A ±J spin glass on the triangular tube, repeating every 15 sites

The infinite triangular tube has sites (0,0,0), (0,1,0), (0,0,1), repeated with period (1,0,0), with metric R² = x² + y² + yz + z². Spins σ = ±1 have H = −Σ J σσ′, with bonds on the pairs at R² = 1. The couplings have period (5,0,0). A cell's sites are a (0,0,0), b (1,0,0), c (2,0,0), d (3,0,0), e (4,0,0), f (0,1,0), g (1,1,0), h (2,1,0), i (3,1,0), j (4,1,0), k (0,0,1), l (1,0,1), m (2,0,1), n (3,0,1), o (4,0,1). Two letters name a bond, which may cross into the next cell. Unless listed, J = 1.

Sample 1: J = −1 on ch, gh, jo.
Sample 2: J = −1 on ab, af, bc, bg, bl, cd, ch, fg, ij, kl, ko, lm.
Sample 3: J = −1 on ae, cd, cm, ej, fg, fj, lm.
Sample 4: J = −1 on ab, bg, cd, cm, dn, eo, fg, fj, gl, hi, in, kl, ko.

Bound each sample's ground-state energy per cell, E₀, over all configurations of the infinite lattice.

Per cell, E = −S + 2W, where S is the sum of the strengths |J|, and W is that sum over the broken (positive) terms. A loop with a negative product of J is frustrated: it must break a bond. If such loops are weighted so that those through each term add to at most its strength, their total weight is at most W. Those tried here repeat no letter, and loops must close in the infinite lattice.

Sample 1 has S = 30. Its shortest candidates have 3 terms (chm, ejo), and the best weights give W ≥ 2. Breaking ch, ej in every cell would pay for these, but gives fjok no break. Allowing up to 4 terms (6 candidates) gives 3.
The certificate puts weight 1 on ejo, cdih, ghml. So E₀ ≥ −30 + 2·3 = −24.
Setting σ = +1 on the whole cell breaks ch, gh, jo, so W = 3 and E₀ = −24. The shortest loops proved 67% of W. A ground state can break terms with spare strength only at zero density, and here these are ab, ae, af, ak, bc, bg, bl, cm, de, dn, fg, fj, fk, ij, in, kl, ko, mn, no.

Sample 2 has S = 30. Its shortest candidates have 3 terms (afk, chm), and the best weights give W ≥ 2. Breaking af, ch in every cell would pay for these, but gives ablk no break. Allowing up to 4 terms (12 candidates) gives 5.
The certificate puts weight 1 on ablk, bchg, cdnm, deji, fjok. So E₀ ≥ −30 + 2·5 = −20.
Setting σ = −1 only on a, c, g, j, l, and reversing all spins with each step of (5,0,0), breaks ak, cm, ej, gh, jo, so W = 5 and E₀ = −20. The shortest loops proved 40% of W. Strength is spare on ae, af, eo, fg, gl, hi, hm, in, lm, no.

Sample 3 has S = 30. Its shortest candidates have 3 terms (chm, ejo), and the best weights give W ≥ 2. Breaking ch, ej in every cell would pay for these, but gives abgf no break. Allowing up to 4, 5 terms (10, 26 candidates) gives 19/4, 5.
The certificate puts weight 1 on abgf, deji, fjok, ghml, cdnih. So E₀ ≥ −30 + 2·5 = −20.
Setting σ = +1 only on d, e, i, j, m, n, o breaks ej, fg, hi, hm, ko, so W = 5 and E₀ = −20. The shortest loops proved 40% of W. Strength is spare on ae, ak, bc, bl, cm, eo, kl, mn, no.

Sample 4 has S = 30. Its shortest candidates have 3 terms (chm, ejo), and the best weights give W ≥ 2. Breaking ch, ej in every cell would pay for these, but gives abgf no break. Allowing up to 4 terms (10 candidates) gives 5.
The certificate puts weight 1 on aejf, bchg, cdnm, fglk, ijon. So E₀ ≥ −30 + 2·5 = −20.
Setting σ = +1 only on a, d, e, g, i, j, k breaks af, cm, fk, gh, jo, so W = 5 and E₀ = −20. The shortest loops proved 40% of W. Strength is spare on ab, ak, bl, de, di, eo, hi, hm, ko, lm.

All this took 0.2 s, with the cell's loops already listed.